A correlation in the Ising antiferromagnet in a field on a three-dimensional net with coordination 3 and 5

The infinite net has sites A, B, C and D in each cell (x,y,z). The bonds are A–A(1,0,0), A–B, A–C, A–D(0,0,−1), B–B(1,0,0), B–C(0,−1,0), B–D, C–D and their translates, where a bare letter means cell 0. Each site has a spin + or −, and δᵢⱼ is 1 for equal spins and 0 otherwise, while uᵢ is 1 for + and 0 for −. The Boltzmann weight has a factor (3/4)^δᵢⱼ for each bond and (5/3)^uᵢ for each site. Up to a shift of the energy's zero, that is H = −ΣJσᵢσⱼ − hΣσᵢ with βJ = −0.144 and βh = 0.255. Bound ⟨δᵢⱼ⟩ on sites B and C(0,−1,0), averaged over the lattice's symmetries, in any periodic Gibbs state.

Bounds are rounded outwards (lower ones down, upper ones up), and the gaps between them come from the printed numbers.

Averaging over lattice symmetries keeps a state Gibbs. In a Gibbs state any finite set of free sites has Boltzmann probabilities given its boundary (the Dobrushin–Lanford–Ruelle equations), but the boundary's distribution is unknown. So any quantity's average lies between its least and greatest conditional mean, and terms that average to zero by symmetry may be added to it first. The tables give these conditional means, with one boundary state for each distinct row of means, and in each ⟨X⟩ is the wanted average.

Let site 0 = C be free, with the boundary 1 = A, 2 = B(0,1,0), 3 = D. Take X = δ₀₂, Y = u₀ and V = u₃. By symmetry ⟨Y⟩ = ⟨V⟩.
boundary | odds +:− | X | Y | V | X + (1/10)(Y − V) | X − (1/8)(Y − V)
+++ | 45:64 | 45/109 | 45/109 | 1 | 0.354 | 0.486
++− | 5:4 | 5/9 | 5/9 | 0 | 0.611 | 0.486
+−+ | 5:4 | 4/9 | 5/9 | 1 | 0.400 | 0.500
+−− | 20:9 | 9/29 | 20/29 | 0 | 0.379 | 0.224
−++ | 5:4 | 5/9 | 5/9 | 1 | 0.511 | 11/18
−+− | 20:9 | 20/29 | 20/29 | 0 | 0.759 | 0.603
−−+ | 20:9 | 9/29 | 20/29 | 1 | 81/290 | 0.349
−−− | 320:81 | 81/401 | 320/401 | 0 | 0.282 | 0.102
X + (1/10)(Y − V) is least at −−+, so ⟨X⟩ ≥ 81/290. X − (1/8)(Y − V) is greatest at −++, so ⟨X⟩ ≤ 11/18.

Let sites 0 = D(0,0,−1) and 1 = A be free, with the boundary 2 = B(0,0,−1), 3 = C(0,0,−1), 4 = A(1,0,0), 5 = A(−1,0,0), 6 = B, 7 = C. Take X = δ₀₁, Y = u₁, V = (u₂ + u₄ + u₅ + u₆)/4 and W = u₂. By symmetry ⟨Y⟩ = ⟨V⟩ and ⟨Y⟩ = ⟨W⟩.
boundary | odds ++:+−:−+:−− | X | Y | V | W | X − (1/25)(Y − V) + (2/43)(Y − W) | X − (1/29)(Y − V) − (2/25)(Y − W)
++++++ | 2025:5120:2880:4096 | 0.433 | 0.347 | 1 | 1 | 0.429 | 0.508
+++++− | 225:320:320:256 | 0.429 | 0.486 | 1 | 1 | 0.426 | 0.488
++++−+ | 225:320:320:256 | 0.429 | 0.486 | 3/4 | 1 | 0.416 | 0.479
++++−− | 225:180:320:144 | 369/869 | 545/869 | 3/4 | 1 | 0.412 | 0.459
+++−−+ | 225:180:320:144 | 369/869 | 545/869 | 1/2 | 1 | 0.402 | 0.450
+++−−− | 900:405:1280:324 | 0.421 | 0.749 | 1/2 | 1 | 0.399 | 0.432
++−−−+ | 900:405:1280:324 | 0.421 | 0.749 | 1/4 | 1 | 0.389 | 0.424
++−−−− | 14400:3645:20480:2916 | 0.418 | 0.842 | 1/4 | 1 | 0.387 | 0.410
+−++++ | 2025:5120:1620:2304 | 0.3911 | 0.3293 | 1 | 1 | 0.3867 | 0.468
+−+++− | 225:320:180:144 | 369/869 | 405/869 | 1 | 1 | 0.421 | 0.486
+−++−+ | 225:320:180:144 | 369/869 | 405/869 | 3/4 | 1 | 0.411 | 0.477
+−++−− | 25:20:20:9 | 17/37 | 45/74 | 3/4 | 1 | 0.447 | 0.496
+−+−−+ | 25:20:20:9 | 17/37 | 45/74 | 1/2 | 1 | 0.437 | 0.487
+−+−−− | 400:180:320:81 | 481/981 | 80/109 | 1/2 | 1 | 0.469 | 0.504
+−−−−+ | 400:180:320:81 | 481/981 | 80/109 | 1/4 | 1 | 0.459 | 0.495
+−−−−− | 6400:1620:5120:729 | 0.5140 | 0.8306 | 1/4 | 1 | 0.483 | 0.508
−+++++ | 2025:5120:1620:2304 | 0.391 | 0.329 | 3/4 | 0 | 0.423 | 0.379
−++++− | 225:320:180:144 | 369/869 | 405/869 | 3/4 | 0 | 0.458 | 0.397
−+++−+ | 225:320:180:144 | 369/869 | 405/869 | 1/2 | 0 | 0.448 | 0.389
−+++−− | 25:20:20:9 | 17/37 | 45/74 | 1/2 | 0 | 0.483 | 0.407
−++−−+ | 25:20:20:9 | 17/37 | 45/74 | 1/4 | 0 | 0.473 | 0.398
−++−−− | 400:180:320:81 | 481/981 | 80/109 | 1/4 | 0 | 0.505 | 0.415
−+−−−+ | 400:180:320:81 | 481/981 | 80/109 | 0 | 0 | 0.495 | 0.406
−+−−−− | 6400:1620:5120:729 | 0.514 | 0.831 | 0 | 0 | 0.519 | 0.419
−−++++ | 8100:20480:3645:5184 | 0.355 | 0.314 | 3/4 | 0 | 0.387 | 0.345
−−+++− | 900:1280:405:324 | 0.421 | 0.449 | 3/4 | 0 | 0.454 | 0.395
−−++−+ | 900:1280:405:324 | 0.421 | 0.449 | 1/2 | 0 | 0.444 | 0.387
−−++−− | 400:320:180:81 | 481/981 | 580/981 | 1/2 | 0 | 0.514 | 0.440
−−+−−+ | 400:320:180:81 | 481/981 | 580/981 | 1/4 | 0 | 0.504 | 0.431
−−+−−− | 6400:2880:2880:729 | 0.553 | 0.720 | 1/4 | 0 | 0.568 | 0.479
−−−−−+ | 6400:2880:2880:729 | 0.553 | 0.720 | 0 | 0 | 0.558 | 0.471
−−−−−− | 102400:25920:46080:6561 | 0.6021 | 0.8205 | 0 | 0 | 0.607 | 0.5082
X − (1/25)(Y − V) + (2/43)(Y − W) is least at +−++++, so ⟨X⟩ ≥ 0.3867. X − (1/29)(Y − V) − (2/25)(Y − W) is greatest at −−−−−−, so ⟨X⟩ ≤ 0.5082.

Using every such identity gives a linear program for the boundary states' probabilities. Each row below adds one set of free sites, which replaces any that it contains. Gaps are relative to |⟨δᵢⱼ⟩ − 1/2|, the distance from random states, which is 0.0575 at the last row's midpoint.
region added | unknowns | ⟨δᵢⱼ⟩ ≥ | ⟨δᵢⱼ⟩ ≤ | gap | time
each single site | 32 | 0.321 | 0.545 | 390% | 0.01 s
C, D | 34 | 0.371 | 0.499 | 223% | <0.01 s
D(0,0,−1), A | 58 | 0.410 | 0.475 | 113% | 0.01 s
A, C | 106 | 0.410 | 0.475 | 113% | 0.02 s
A, C, D | 96 | 0.414 | 0.467 | 92% | 0.02 s
C(0,0,−1), D(0,0,−1), A | 144 | 0.420 | 0.463 | 75% | 0.03 s
D(0,0,−1), A, C, D | 192 | 0.423 | 0.461 | 66% | 0.05 s
C(0,0,−1), D(0,0,−1), A, C, D | 192 | 0.423 | 0.461 | 66% | 0.05 s
D(0,0,−1), C(0,−1,0), A, B, C, D | 528 | 0.426 | 0.461 | 61% | 0.4 s
D(0,0,−1), A, C, D, A(0,0,1), C(0,0,1), D(0,0,1) | 1,616 | 0.427 | 0.458 | 54% | 5 s

In row 8, the range is [0.386, 0.544] from one region and its own symmetries alone, [0.416, 0.472] with identities between single sites and [0.423, 0.461] with those between pairs. With the weight (3/4)^(δᵢⱼ) changed to w^(δᵢⱼ), row 8 gives [0.105, 0.423] at w = 2/5, [0.308, 0.434] at w = 3/5, [0.467, 0.481] at w = 5/6 and [0.498, 0.503] at w = 10/11.